Casimir inequalities for the spin-(1, ½, ½) Heisenberg diamond chain with bonds between its nodes

Each cell n ∈ ℤ has spins aₙ, bₙ and cₙ of lengths 1, ½ and ½ (ħ = 1), and

H = Σₙ [2 (aₙ·bₙ + aₙ·cₙ + bₙ·aₙ₊₁ + cₙ·aₙ₊₁) + 4 bₙ·cₙ + aₙ·aₙ₊₁].

Bound the ground-state energy per cell, e, in exact rationals by adding angular momenta.

Bounds and percentage ranges are rounded outwards (lower ends down, upper ends up), but a fraction's decimal after ≈ is rounded to the nearest. The gap and percentages come from the printed bounds.

Averaged over n, let x = ⟨aₙ·bₙ + aₙ·cₙ + bₙ·aₙ₊₁ + cₙ·aₙ₊₁⟩/4, y = ⟨bₙ·cₙ⟩ and z = ⟨aₙ·aₙ₊₁⟩, so that e = 8x + 4y + z. A block here is two groups of spins, with one coupling inside each and one between them. The pairs in a group of total length A add up to [A(A + 1) − Σs(s + 1)]/2, and groups of lengths A ≥ B have a scalar product in [−B(A + 1), AB]. A block's lowest level, averaged over its images under the lattice's symmetries, is a linear inequality on the means, and a linear program combines these.

Single bonds give x ≥ −1, y ≥ −3/4 and z ≥ −2, so e ≥ −8 − 3 − 2 = −13.

Blocks of three spins:
- With b₁ + c₁ of length 0 or 1, a₁·(b₁ + c₁) + 2 b₁·c₁ is at least 0 − 3/2 = −3/2 or −2 + 1/2 = −3/2, so x + y ≥ −3/4 (the last optimum had −7/4).
- (a₁ + b₁ + a₂)² ≥ 3/4 (spin ½ or more) puts its three pairs' sum at or above (3/4 − 2×2 − 3/4)/2, so 2x + z ≥ −2 (was −4).
- With a₁ + a₂ of length 0, 1 or 2, 4 b₁·(a₁ + a₂) + a₁·a₂ is at least 0 − 2 = −2, −4 − 1 = −5 or −6 + 1 = −5, so 8x + z ≥ −5 (was −10).
Then e = 4(x + y) + (2/3)(2x + z) + (1/3)(8x + z) ≥ −3 − 4/3 − 5/3 = −6. An optimal point is x = −1/2, y = −1/4, z = −1.

Blocks of up to four spins:
- With b₁ + c₁ of length 0 or 1, (a₁ + a₂)·(b₁ + c₁) + 3 b₁·c₁ is at least 0 − 9/4 = −9/4 or −3 + 3/4 = −9/4, so 4x + 3y ≥ −9/4 (was −11/4).
- With a₁ + c₁ + a₂ of length ½, 3/2 or 5/2, 3 b₁·(a₁ + c₁ + a₂) + a₁·c₁ + a₁·a₂ + c₁·a₂ is at least −9/4 − 2 = −17/4, −15/4 − 1/2 = −17/4 or −21/4 + 2 = −13/4, so 8x + 3y + z ≥ −17/4 (was −23/4).
- a₂·(a₁ + a₃) ≥ −1×(2 + 1), so z ≥ −3/2.
Then e = (2/3)(4x + 3y) + (2/3)(8x + 3y + z) + (1/3)z ≥ −3/2 − 17/6 − 1/2 = −29/6 ≈ −4.8333. An optimal point is x = −1/8, y = −7/12, z = −3/2. Such blocks of five or six gain nothing in x, y and z alone.

Bring in the uncoupled p = ⟨aₙ·bₙ₊₁ + aₙ·cₙ₊₁ + bₙ·aₙ₊₂ + cₙ·aₙ₊₂⟩/4, which must cancel in the end:
- With b₁ + c₁ + a₂ of length 0, 1 or 2, (a₁ + a₃)·(b₁ + c₁ + a₂) + 3 (b₁·c₁ + b₁·a₂ + c₁·a₂) is at least 0 − 21/4 = −21/4, −3 − 9/4 = −21/4 or −6 + 15/4 = −9/4, so 8x + 3y + 2z + 2p ≥ −21/4.
- With b₂ + c₂ of length 0 or 1, −a₁·(b₂ + c₂) + b₂·c₂ is at least 0 − 3/4 = −3/4 or −1 + 1/4 = −3/4, so y − 2p ≥ −3/4.
Then e = (1/2)(4x + 3y) + (1/2)(8x + 3y + z) + (1/4)(8x + 3y + 2z + 2p) + (1/4)(y − 2p) ≥ −9/8 − 17/8 − 21/16 − 3/16 = −19/4 = −4.75. An optimal point is x = −3/16, y = −1/2, z = −5/4, p = 1/8.

Bring in the uncoupled q = ⟨bₙ·cₙ₊₁ + cₙ·bₙ₊₁⟩/2, r = ⟨bₙ·bₙ₊₁ + cₙ·cₙ₊₁⟩/2 and t = ⟨aₙ·aₙ₊₂⟩, which must cancel in the end:
- With a₁ + b₁ + c₁ + b₂ + a₃ of length ½, 3/2, 5/2 or 7/2, 5 a₂·(a₁ + b₁ + c₁ + b₂ + a₃) + 2 (a₁·b₁ + a₁·c₁ + a₁·b₂ + a₁·a₃ + b₁·c₁ + b₁·b₂ + b₁·a₃ + c₁·b₂ + c₁·a₃ + b₂·a₃) is at least −5 − 11/2 = −21/2, −25/2 − 5/2 = −15, −35/2 + 5/2 = −15 or −45/2 + 19/2 = −13, so 21x + 2y + 10z + 6p + 2q + 2r + 2t ≥ −15.
- With a₁ + b₂ + a₃ and b₁ + c₁ + a₂ of lengths (½, 0), (½, 1), (½, 2), (3/2, 0), (3/2, 1), (3/2, 2), (5/2, 0), (5/2, 1) or (5/2, 2), 10 (a₁ + b₂ + a₃)·(b₁ + c₁ + a₂) + 4 (a₁·b₂ + a₁·a₃ + b₂·a₃) + 19 (b₁·c₁ + b₁·a₂ + c₁·a₂) is at least −165/4, −129/4, 3/4, −141/4, −165/4, −93/4, −101/4, −165/4 or −153/4, so 72x + 19y + 20z + 24p + 10q + 10r + 4t ≥ −165/4.
- With a₁ + b₁ + c₁ and b₂ + c₂ + a₃ of lengths (0, 0), (0, 1), (0, 2), (1, 0), (1, 1), (1, 2), (2, 0), (2, 1) or (2, 2), −3 (a₁ + b₁ + c₁)·(b₂ + c₂ + a₃) + a₁·b₁ + a₁·c₁ + b₁·c₁ + 3 (b₂·c₂ + b₂·a₃ + c₂·a₃) is at least −7, −4, 2, −6, −6, −3, −4, −7 or −7, so 8x + 4y − 12p − 6q − 6r − 3t ≥ −7.
Then e = (131/161)(4x + 3y) + (41/161)(8x + 3y + z) + (4/161)(21x + 2y + 10z + 6p + 2q + 2r + 2t) + (4/161)(72x + 19y + 20z + 24p + 10q + 10r + 4t) + (8/161)(8x + 4y − 12p − 6q − 6r − 3t) + (12/161)(y − 2p) ≥ −1179/644 − 697/644 − 60/161 − 165/161 − 8/23 − 9/161 = −33/7 ≈ −4.7143. An optimal point is x = −3/14, y = −13/28, z = −8/7, p = 1/7, q = −5/28, r = 1/4, t = 3/7.

All two-group blocks of up to six among seven consecutive spins (ordered a₁, b₁, c₁, a₂, …), with 9 unknowns, stay at −33/7. The uncoupled p, q, r and t were picked with hindsight, by trying subsets of the means in this program's certificate.

From above, take products of blocks in which two groups at full length are coupled to their least total spin. The projection theorem gives the moments, and a bond between blocks has their product. Periods of 1, 2 and 3 cells were searched.
- Single spins, repeated every cell: point a₁ up and b₁, c₁ down. Then x = −1/2, y = 1/4 and z = 1, so e ≤ −2.
- Pairs, repeated every two cells: couple b₁ with c₁ to a singlet, so that ⟨b₁·c₁⟩ = −3/4; likewise b₂ with c₂; point a₁ up and a₂ down. Then x = 0, y = −3/4 and z = −1, so e ≤ −4.
- Up to four spins: nothing lower was found.

Numerically, locally translation-invariant density matrices on 9 spins certify e ≥ −4.50001 (0.6 s for the best cluster tried), and a matrix-product state of bond dimension 32 certifies e ≤ −4.401 (2 s). The gap between the rational bounds −33/7 and −4 is 0.7143, about 16% of |e| ≈ 4.401. By the numerical bounds, the rational lower bound's own error is 29 to 44% of that gap.

The matrix-product state has x = 0.000, y = −0.750, z = −1.401, p = 0.000, q = 0.000, r = 0.000 and t = 0.750 (uncertified). Its excess over −33/7, which includes its own error, is the sum of each inequality's slack times its multiplier:

inequality | slack | multiplier | product
4x + 3y ≥ −9/4 | 0.000 | 131/161 | 0.000
8x + 3y + z ≥ −17/4 | 0.599 | 41/161 | 0.153
21x + 2y + 10z + 6p + 2q + 2r + 2t ≥ −15 | 0.990 | 4/161 | 0.025
72x + 19y + 20z + 24p + 10q + 10r + 4t ≥ −165/4 | 1.980 | 4/161 | 0.049
8x + 4y − 12p − 6q − 6r − 3t ≥ −7 | 1.750 | 8/161 | 0.087
y − 2p ≥ −3/4 | 0.000 | 12/161 | 0.000

These products, from the rounded means, add up to 0.314.

With coupling J on the z bonds, e = 8x + 4y + Jz. Keep to coupled pairs. Other blocks then matter too:
- a₁·a₂ ≤ 1×1, so z ≤ 1.

J | optimal x, y, z | e ≥
0 to 2/3 | −3/4, 1/4, 1 | −5 + J
2/3 to 16 | −1/8, −7/12, −3/2 | −10/3 − (3/2)J